Bosons at fillings 1/2, 3/2 and 20 of the lowest Landau level, above a metal gate and a contact force

Spinless bosons on the infinite plane are confined to the lowest Landau level, with ν particles per flux quantum. Lengths are in magnetic lengths. A metal plane at distance 0.6 gives each charge an opposite image. The pair potential is v(r) = 2 × (1/r − 1/√(r² + 1.44)), with transform v̂(k) = 2 × 2π(1 − exp(−1.2k))/k. A contact force adds the pseudopotential V₀ = 1. We bound ε, the least interaction energy per particle less the uniform mean field, in this projected model.

Bounds are rounded outwards: lower ones and their terms down, and upper ones (the trial states' energies) up. Gaps and percentages come from the printed numbers.

The guiding centres Rⱼ have a structure factor s = ⟨|Σⱼ exp(ik·Rⱼ)|²⟩/N ≥ 0, averaged over angles and without the mean density's peak. Write x = k² and [f] = ∫s f exp(−x/2) dx. A particle has on average aₘ = 2ν − 2(−1)ᵐ + [Lₘ] ≥ 0 partners of relative angular momentum m, with Laguerre's Lₘ(x). The statistics make aₘ = 0 for odd m. With U = 1 + v̂/(4π), ε = ε₀ + [U]/2, where ε₀ = −½∫U exp(−x/2) dx = −1.661, rounded down. Since s ≥ 0, any W ≤ U has [W] ≤ [U]. A certificate is a W whose moment the constraints bound from below. Interval arithmetic proves each inequality for all x > 0.

ν = 1/2.
W = 1.58L₀ + 0.05L₁ = 1.63 − 0.05x ≤ U

x | 0.5 | 1 | 2 | 4 | 7 | 10 | 15
U | 1.809 | 1.699 | 1.578 | 1.455 | 1.362 | 1.309 | 1.256
W | 1.605 | 1.580 | 1.530 | 1.430 | 1.280 | 1.130 | 0.880

So [W] = 3.06 − 3.26ν + 1.58a₀, and ε ≥ −1.661 + 0.715 = −0.946.

ν = 3/2.
W = −0.24L₁ + 0.03L₃ = −0.21 + 0.15x + 0.09x²/2 − 0.03x³/6 ≤ U

x | 0.5 | 1 | 2 | 4 | 7.4 | 10 | 15
U | 1.809 | 1.699 | 1.578 | 1.455 | 1.354 | 1.309 | 1.256
W | −0.124 | −0.020 | 0.230 | 0.790 | 1.338 | 0.790 | −4.710

So [W] = 0.42 + 0.42ν, and ε ≥ −1.661 + 0.525 = −1.136.

ν = 20. Use the same certificate.

So [W] = 0.42 + 0.42ν, and ε ≥ −1.661 + 4.410 = 2.749.

From above, a condensate with one vortex in each cell of area 2π has ε = νΣU(G²) exp(−G²/2), over nonzero reciprocal vectors. The triangular lattice's first shells, of six each, have G² = 4π/√3 times 1, 3 and 4, where U = 1.357, 1.214 and 1.185. The table sums all shells, unrounded.

State | ν = 1/2 | ν = 3/2 | ν = 20
triangular vortex lattice | 0.11 | 0.33 | 4.33
square vortex lattice | 0.13 | 0.38 | 4.96

Optimized lower bounds follow, first from the pair constraints up to a given m, and last with one group of them left out.

Constraints | ν = 1/2 | ν = 3/2 | ν = 20 | Time
s ≥ 0 alone | −1.67 | −1.67 | −1.67 | –
m ≤ 1 | −0.94 | −1.67 | −1.67 | 0.02 s
m ≤ 3 | −0.94 | −1.13 | 2.80 | 0.03 s
m ≤ 5 | −0.94 | −1.08 | 2.91 | 0.03 s
m ≤ 7 | −0.93 | −1.08 | 2.91 | 0.04 s
m ≤ 11 | −0.93 | −1.07 | 2.93 | 0.07 s
m ≤ 15 | −0.93 | −1.07 | 2.93 | 0.09 s
m ≤ 19 | −0.93 | −1.07 | 2.93 | 0.1 s
m ≤ 19 without the statistics' zeros | −0.94 | −1.67 | −1.67 | –
m ≤ 19 without aₘ ≥ 0 | −1.34 | −1.12 | 2.88 | –

With gaps relative to |ε₀|:
At ν = 1/2, −0.93 ≤ ε ≤ 0.11 (63%).
At ν = 3/2, −1.07 ≤ ε ≤ 0.33 (84%).
At ν = 20, 2.93 ≤ ε ≤ 4.33 (84%).

The first amplitudes at the relaxations' optima are uncertified, and 0 means under 0.0005.

m | 0 | 2 | 4 | 6
pseudopotential Vₘ | 1.77 | 0.0612 | 0.0226 | 0.0124
ν = 1/2: aₘ with pair constraints | 0 | 1.58 | 5.18 | 0
in the best trial state | 1.16 | 3.07 | 0 | 4.29
ν = 3/2: aₘ with pair constraints | 1.87 | 10.47 | 0 | 8.32
in the best trial state | 3.48 | 9.20 | 0 | 12.86
ν = 20: aₘ with pair constraints | 44.77 | 123.97 | 0 | 165.88
in the best trial state | 46.38 | 122.63 | 0 | 171.42